Concavity in a coupling for two electrons on an open ladder of three rungs

The bonds ⟨ij⟩ are 1–2, 1–3, 2–4, 3–4, 3–5, 4–6, 5–6. An up and a down electron hop with amplitude −t, and have energy U on the same site and V on bonded sites. Bound the lowest eigenvalue E(U) over the whole range given, and at its midpoint the ground-state mean O of dH/dU, which is the projector on sharing a site.
  (a) t = 1 on 1–2, 3–4, 5–6 and 2 elsewhere; V = 2; −6 ≤ U ≤ −2
  (b) t = 3; V = 3; −7 ≤ U ≤ −1
  (c) t = 1; V = −4; −6 ≤ U ≤ −2

Bounds are rounded outwards (lower ones down, upper ones up). Percentages come from the rounded numbers as printed.

(a) Let ψ depend on the particles' sites, in the order named. No off-diagonal element is positive, so by Perron–Frobenius some ground state is nonnegative and has every symmetry. Up to the site permutations (1 5)(2 6) and (1 2)(3 4)(5 6), and exchanging the electrons, the amplitudes (with their weights) are ψ₁ on [1,1] (4), ψ₂ on [1,2] (4), ψ₃ on [1,3] (8), ψ₄ on [1,4] (8), ψ₅ on [1,5] (4), ψ₆ on [1,6] (4), ψ₇ on [3,3] (2), ψ₈ on [3,4] (2). The weight w counts the configurations that share an amplitude. H is symmetric for the squared norm Σ wψ², and ⟨H⟩ = Σ wψ(Hψ)/Σ wψ². On the amplitudes, H acts as
  (Hψ)₁ = Uψ₁ − 2ψ₂ − 4ψ₃
  (Hψ)₂ = −2ψ₁ + 2ψ₂ − 4ψ₄
  (Hψ)₃ = −2ψ₁ + 2ψ₃ − 2ψ₄ − 2ψ₅ − 2ψ₇
  (Hψ)₄ = −2ψ₂ − 2ψ₃ − 2ψ₆ − 2ψ₈
  (Hψ)₅ = −4ψ₃ − 2ψ₆
  (Hψ)₆ = −4ψ₄ − 2ψ₅
  (Hψ)₇ = −8ψ₃ + Uψ₇ − 2ψ₈
  (Hψ)₈ = −8ψ₄ − 2ψ₇ + 2ψ₈

For any positive ψ, the lowest level is a weighted average of the entry-by-entry ratios Hψ/ψ, as the overlap of ψ with that nonnegative ground state shows. So the least ratio is a lower bound (Barta). Barta's bound at the two ends:
  at U = −6, ψ = (29, 10, 19, 12, 10, 8, 57, 19) gives Hψ = (−270, −86, −178, −112, −92, −68, −532, −172) and E ≥ −178/19 ≥ −9.37
  at U = −2, ψ = (27, 18, 27, 27, 20, 20, 53, 35) gives Hψ = (−198, −126, −200, −200, −148, −148, −392, −252) and E ≥ −200/27 ≥ −7.41
A minimum of linear functions is concave, so in between E lies above the chord through these bounds: E ≥ −6.43 + 0.49U.

The trial state (6, 3, 5, 4, 3, 3, 12, 6) gives
  E ≤ [−624 − 264 − 1600 − 1088 − 312 − 264 − 1248 − 528 + (144 + 288)U]/(144 + 36 + 200 + 128 + 36 + 36 + 288 + 72) = (−5928 + 432U)/940,
so −8.390 ≤ E(−4) ≤ −8.14. The midpoint's ground state is a trial state at both ends, so E(midpoint ± s) ≤ E(midpoint) ± sO. Thus (−7.41 + 8.14)/2 ≤ O ≤ (−8.14 + 9.37)/2, or 0.365 ≤ O ≤ 0.615. Numerically (uncertified) E(−4) ≈ −8.158 and O ≈ 0.485, so the range is 52% of |O|.

(b) Now
  (Hψ)₁ = Uψ₁ − 6ψ₂ − 6ψ₃
  (Hψ)₂ = −6ψ₁ + 3ψ₂ − 6ψ₄
  (Hψ)₃ = −3ψ₁ + 3ψ₃ − 6ψ₄ − 3ψ₅ − 3ψ₇
  (Hψ)₄ = −3ψ₂ − 6ψ₃ − 3ψ₆ − 3ψ₈
  (Hψ)₅ = −6ψ₃ − 6ψ₆
  (Hψ)₆ = −6ψ₄ − 6ψ₅
  (Hψ)₇ = −12ψ₃ + Uψ₇ − 6ψ₈
  (Hψ)₈ = −12ψ₄ − 6ψ₇ + 3ψ₈

Barta's bound at the two ends:
  at U = −7, ψ = (28, 16, 23, 21, 15, 14, 56, 32) gives Hψ = (−430, −246, −354, −324, −222, −216, −860, −492) and E ≥ −108/7 ≥ −15.43
  at U = −1, ψ = (22, 19, 27, 30, 23, 24, 44, 38) gives Hψ = (−298, −255, −366, −405, −306, −318, −596, −510) and E ≥ −122/9 ≥ −13.56
The chord gives E ≥ −13.253 + 0.311U, with its left end kept and its slope rounded down.

The trial state (7, 5, 7, 7, 5, 5, 14, 10) gives
  E ≤ [−2016 − 1380 − 5544 − 5712 − 1440 − 1440 − 4032 − 2760 + (196 + 392)U]/(196 + 100 + 392 + 392 + 100 + 100 + 392 + 200) = (−24324 + 588U)/1872,
so −14.497 ≤ E(−4) ≤ −14.25. The ends then give (−13.56 + 14.25)/3 ≤ O ≤ (−14.25 + 15.43)/3, or 0.230 ≤ O ≤ 0.394. Numerically E(−4) ≈ −14.253 and O ≈ 0.310, so the range is 53% of |O|.

(c) Now
  (Hψ)₁ = Uψ₁ − 2ψ₂ − 2ψ₃
  (Hψ)₂ = −2ψ₁ − 4ψ₂ − 2ψ₄
  (Hψ)₃ = −ψ₁ − 4ψ₃ − 2ψ₄ − ψ₅ − ψ₇
  (Hψ)₄ = −ψ₂ − 2ψ₃ − ψ₆ − ψ₈
  (Hψ)₅ = −2ψ₃ − 2ψ₆
  (Hψ)₆ = −2ψ₄ − 2ψ₅
  (Hψ)₇ = −4ψ₃ + Uψ₇ − 2ψ₈
  (Hψ)₈ = −4ψ₄ − 2ψ₇ − 4ψ₈

Barta's bound at the two ends:
  at U = −6, ψ = (29, 17, 24, 12, 7, 5, 57, 34) gives Hψ = (−256, −150, −213, −104, −58, −38, −506, −298) and E ≥ −506/57 ≥ −8.88
  at U = −2, ψ = (27, 31, 42, 25, 15, 11, 53, 60) gives Hψ = (−200, −228, −313, −186, −106, −80, −394, −446) and E ≥ −313/42 ≥ −7.46
The chord gives E ≥ −6.75 + 0.355U.

The trial state (8, 6, 9, 5, 3, 2, 15, 12) gives
  E ≤ [−960 − 1200 − 5184 − 1520 − 264 − 128 − 1800 − 2352 + (256 + 450)U]/(256 + 144 + 648 + 200 + 36 + 16 + 450 + 288) = (−13408 + 706U)/2038,
so −8.170 ≤ E(−4) ≤ −7.96. The ends then give (−7.46 + 7.96)/2 ≤ O ≤ (−7.96 + 8.88)/2, or 0.250 ≤ O ≤ 0.460. Numerically E(−4) ≈ −7.971 and O ≈ 0.344, so the range is 61% of |O|.